Weighted Anderson clusters for a spin-(1, ½, ½) Heisenberg strip with three sites, one triangle and one pendant spin per cell

Each cell n ∈ ℤ has spins aₙ, bₙ and cₙ of lengths 1, ½ and ½ (ħ = 1), and

H = Σₙ [aₙ·bₙ + 2 (aₙ·cₙ + cₙ·aₙ₊₁ + aₙ·aₙ₊₁)].

Bound the ground-state energy per cell, e, by sharing each coupling among its copies in a finite cluster, equally and then optimally.

Gaps come from the printed, rounded bounds.

If the translates of K add up to H, then e is at least K's lowest level. All bounds are verified and rounded outwards. On the consecutive sites a₁, b₁, c₁, a₂ (written a₁…a₂), equal shares give

K = a₁·b₁ + 2 (a₁·c₁ + c₁·a₂ + a₁·a₂).

For total spin 0, with a₁ + b₁ of length ½ or 3/2, the matrix is [[−5, 0], [0, −7/2]]. The sectors of K begin at −5 for total spin 0 (2 multiplets), −4.351 for 1 (4), −0.886 for 2 (3) and 4.5 for 3 (1). So e ≥ −5.

On c₁…a₃, equal shares give

K = a₂·b₂ + 2 (a₂·c₂ + a₂·a₃) + c₁·a₂ + c₂·a₃.

The sectors of K begin at −4.5 for total spin ½ (6 multiplets), −(3 + 2√14)/2 ≈ −5.242 for 3/2 (7), −1.291 for 5/2 (4) and 4.5 for 7/2 (1). So e ≥ −5.242.

The lowest multiplet has ⟨c₁·a₂⟩ = −0.54 and ⟨c₂·a₃⟩ = 0.50. To first order, moving part of a positive coupling to a copy with a higher mean raises the level. Optimizing and rounding gives

K = a₂·b₂ + 2 a₂·c₂ + 0.4 c₁·a₂ + 1.6 c₂·a₃ + 2 a₂·a₃.

The sectors of K begin at −4.668 for total spin ½, −4.6703 for 3/2, −1.027 for 5/2 and 4.5 for 7/2. So e ≥ −4.671.

Matrix-product states of bond dimension χ give e ≤ −3.530 (χ = 2), −3.706 (χ = 4), −3.755 (χ = 8), −3.772 (χ = 16), −3.787 (χ = 32) and −3.789 (χ = 48). For 10 of the 20 clusters tried, picked by their results, the table has the lower bound with equal shares, that level's total spin, and the bound with optimized shares. A gap is the distance to −3.789 as a fraction of |e| ≈ 3.789.

cluster | spins | states | equal shares | total spin | gap | optimized | gap | time
a₁…a₂ | 4 | 36 | −5 | 0 | 32% | −5 | 32% | 0.01 s
a₁…b₂ | 5 | 72 | −4.666 | ½ | 23% | −4.666 | 23% | 0.01 s
a₁…c₂ | 6 | 144 | −5.384 | 1 | 42% | −4.641 | 22% | 0.02 s
a₁…a₃ | 7 | 432 | −4.417 | 0 | 17% | −4.015 | 6.0% | 0.09 s
b₁…c₃ | 8 | 576 | −5.420 | degenerate | 43% | −4.628 | 22% | 0.05 s
a₁…b₃ | 8 | 864 | −4.297 | ½ | 13% | −4.013 | 5.9% | 0.08 s
c₁…a₄ | 8 | 864 | −4.669 | ½ | 23% | −4.015 | 6.0% | 0.2 s
a₁…c₃ | 9 | 1728 | −4.762 | 0 | 26% | −4.013 | 5.9% | 0.3 s
a₁…a₄ | 10 | 5184 | −4.212 | 0 | 11% | −3.967 | 4.7% | 0.7 s
a₁…b₄ | 11 | 10368 | −4.119 | ½ | 8.7% | −3.964 | 4.6% | 1 s

So −3.964 ≤ e ≤ −3.789. The lower bound comes from the row a₁…b₄, by a separate certificate that is not printed. Optimized, a₁…a₃ already beats the −4.119 of eleven spins with equal shares. The cluster b₁…c₃, which cuts a₁·b₁, a₁·c₁, a₁·a₂ on the left and c₃·a₄, a₃·a₄ on the right, leaves an optimized gap of 0.839, which is 3.7 times the 0.224 of a₁…b₃, which cuts c₀·a₁, a₀·a₁ on the left and a₃·c₃, a₃·a₄ on the right. On a₁…b₃ optimizing gains 0.284. With the rest kept equal, reweighting aₙ·bₙ alone recovers 2% of the unrounded gain; aₙ·cₙ, cₙ·aₙ₊₁ and aₙ·aₙ₊₁ alone, 58% (separate gains need not add up).

On a₁…b₄, the rounded shares below, listed from left to right, prove e ≥ −3.965. This cluster's −3.964 in the table above uses the shares before rounding. At the optimum, some state of the lowest level gives all copies of a term one mean. The means are uncertified.

term | copies' means at equal shares | new shares | common mean at the optimum | trial state
aₙ·bₙ | −0.62, −0.64, −0.64, −0.62 | 0.05, 0.45, 0.45, 0.05 | −0.695 | −0.679
aₙ·cₙ | −0.81, −0.30, 0.19 | 0.41, 1, 0.59 | −0.279 | 0.066
cₙ·aₙ₊₁ | 0.19, −0.30, −0.81 | 0.59, 1, 0.41 | −0.279 | −0.664
aₙ·aₙ₊₁ | −1.18, −1.03, −1.18 | 0.51, 0.98, 0.51 | −1.076 | −0.958

Periodic rings have the uncertified energies per cell −3.8054 for 3 cells (inside [−3.964, −3.789]) and −3.8920 for 4 (inside).

With coupling J on aₙ·cₙ, cₙ·aₙ₊₁ and aₙ·aₙ₊₁, the cluster c₁…a₃ has these rounded best shares. The upper bounds use χ ≤ 16.

J | equal-share bound | shares of cₙ·aₙ₊₁ | e ≥ | e ≤
0.5 | −1.888 | 0.2, 0.3 | −1.841 | −1.587
1 | −2.94301 | 0.3, 0.7 | −2.75 | −2.273
3 | −7.618 | 0.5, 2.5 | −6.679 | −5.349
4 | −10.017 | 0.5, 3.5 | −8.637 | −6.951